Magnetization steps of spins 3/2 on a gyroelongated triangular bipyramid

All 8 sites have spin s = 3/2. H = Σ J Sᵢ·Sⱼ over 18 bonds:
J = 1 on the path 1–2–…–6, 1–3, 1–4, 1–5, 1–7, 2–5, 2–6, 2–7, 3–6, 3–7, 4–6, 4–8, 5–8, 6–8
Bound the lowest energy E(S) of each total spin. With M the total Sᶻ, which M are provably the ground state's in H − hM?

Bounds on E(S) are rounded outwards (lower ones down, upper ones up). Gaps, steps and percentages come from the printed numbers.

The polarized state has E(12) = 18×2.25 = 40.5. A magnon Σ uᵢS⁻ᵢ lowers this by ε if εuᵢ = Σⱼ J sⱼ(uᵢ − uⱼ). Here Σⱼ J sⱼ is 7.5 on {1…6} and 4.5 on {7,8}, which leads to ε(ε − 3)(ε − 6)(ε − 15/2)²(ε − 9)(ε − 21/2)² = 0. The largest ε is 10.5 (2-fold). With each spin split into 2s spins 1/2, magnons are bosons whose hard cores and SᶻSᶻ repulsion (J > 0) only raise the energy, so E(12 − k) ≥ 40.5 − 10.5k, and ε is the saturation field. A mode with this ε has u = 1 on {1,6} and −1 on {2,4}, and 0 elsewhere.

For S = 6, split H − 4.75M into solvable pieces, whose minima add up to a lower bound. S(A) sums the spins on the sites A. M′ is a piece's own M:
  0.25 S(1,2,5)² − 0.75M′ is least at spin 1/2: 0.25×0.75 − 0.75×(1/2) = −0.1875; likewise S(1,3,4)², S(1,4,5)², S(2,3,6)², S(2,5,6)² and S(3,4,6)²
  0.25 S(1,2,7)² − 1.25M′ is least at spin 3/2: 0.25×3.75 − 1.25×(3/2) = −0.9375; likewise S(1,3,7)², S(2,3,7)², S(4,5,8)², S(4,6,8)² and S(5,6,8)²
Bonds in several pieces get their full J: 2×0.5 = 1 on 1–2, 1–4, 1–7 (and bonds equivalent by symmetry). The pieces' fields total 2×1.25 + 3×0.75 = 4.75 on 1…6; 3×1.25 = 3.75 on 7, 8. The field missing on single spins costs at most 2×1×(3/2) = 3. Subtract the squares' s(s+1) terms, 33.75. The sum is −6×0.1875 − 6×0.9375 − 3 − 33.75 = −43.5, so at M = S, E(S) ≥ −43.5 + 4.75S.

A moment bound minimizes ⟨H⟩ requiring only ⟨O†O⟩ ≥ 0 for spin polynomials O of a given degree (at degree 3, scalars and vectors on connected sites), and that S² acts as S(S+1) in the moments used. From degree 2 it also uses two facts about a sector's lowest state: ⟨[H, Sᵢ·Sⱼ×Sₖ]⟩ = 0, and ⟨[O, [H, O]]⟩ ≥ 0 for O = Σ c Sᵢ·Sⱼ. At S = 6 the sizes are 6 (<0.1 s), 59 (<0.1 s) and 370 (0.5 s) moments. Certified bounds on E(S), with the pieces retuned for each S:
S | multiplets | magnons ≥ | pieces ≥ | degree 1 ≥ | degree 2 ≥ | degree 3 ≥ | trial ≤
11 | 7 | 30.000 | 29.250 | 21.251 | 29.948 | 29.999 | 30.000
10 | 28 | 19.500 | 18.000 | 12.189 | 20.387 | 20.479 | 20.480
9 | 84 | 9.000 | 8.750 | 4.128 | 11.816 | 11.938 | 11.950
8 | 202 | −1.500 | −0.500 | −2.932 | 4.232 | 4.372 | 4.392
7 | 406 | −12.000 | −7.750 | −8.992 | −2.367 | −2.234 | −2.193
6 | 700 | −22.500 | −15.000 | −14.050 | −7.989 | −7.888 | −7.850
5 | 1044 | −33.000 | −19.750 | −18.126 | −12.643 | −12.479 | −12.395
4 | 1351 | −43.500 | −24.500 | −21.459 | −16.347 | −16.106 | −15.996
3 | 1505 | −54.000 | −27.750 | −24.126 | −19.165 | −18.824 | −18.641
2 | 1400 | −64.500 | −30.000 | −26.126 | −21.207 | −20.754 | −20.462
1 | 1000 | −75.000 | −30.750 | −27.459 | −22.540 | −22.031 | −21.783
0 | 364 | −85.500 | −31.500 | −28.126 | −23.186 | −22.608 | −22.469

Relative to the spectrum's width, about 40.5 + 22.469 = 62.969, the worst gaps to the trial energies are 100% for magnons (at S = 0), 15% for pieces (at S = 2), 14% for degree 1 (at S = 11), 1.2% for degree 2 (at S = 1) and 0.46% for degree 3 (at S = 2).

M = S is lowest wherever its trial energy − hS is below the lower bound − hS′ of every other spin S′. That proves these steps below saturation:
  M = 0 between h = 0 and −22.031 + 22.469 = 0.438
  M = 1 between h = −21.783 + 22.608 = 0.825 and −20.754 + 21.783 = 1.029
  M = 2 between h = −20.462 + 22.031 = 1.569 and −18.824 + 20.462 = 1.638
  M = 3 between h = −18.641 + 20.754 = 2.113 and −16.106 + 18.641 = 2.535
  M = 4 between h = −15.996 + 18.824 = 2.828 and −12.479 + 15.996 = 3.517
  M = 5 between h = −12.395 + 16.106 = 3.711 and −7.888 + 12.395 = 4.507
  M = 6 between h = −7.85 + 12.479 = 4.629 and −2.234 + 7.85 = 5.616
  M = 7 between h = −2.193 + 7.888 = 5.695 and 4.372 + 2.193 = 6.565
  M = 8 between h = 4.392 + 2.234 = 6.626 and 11.938 − 4.392 = 7.546
  M = 9 between h = 11.95 − 4.372 = 7.578 and 20.479 − 11.95 = 8.529
  M = 10 between h = 20.48 − 11.938 = 8.542 and 30 − 20.48 = 9.52
  M = 11 between h = 30 − 20.479 = 9.521 and 40.5 − 30 = 10.5
The widest of these, at 1/2 of the full M, spans 9.4% of the saturation field.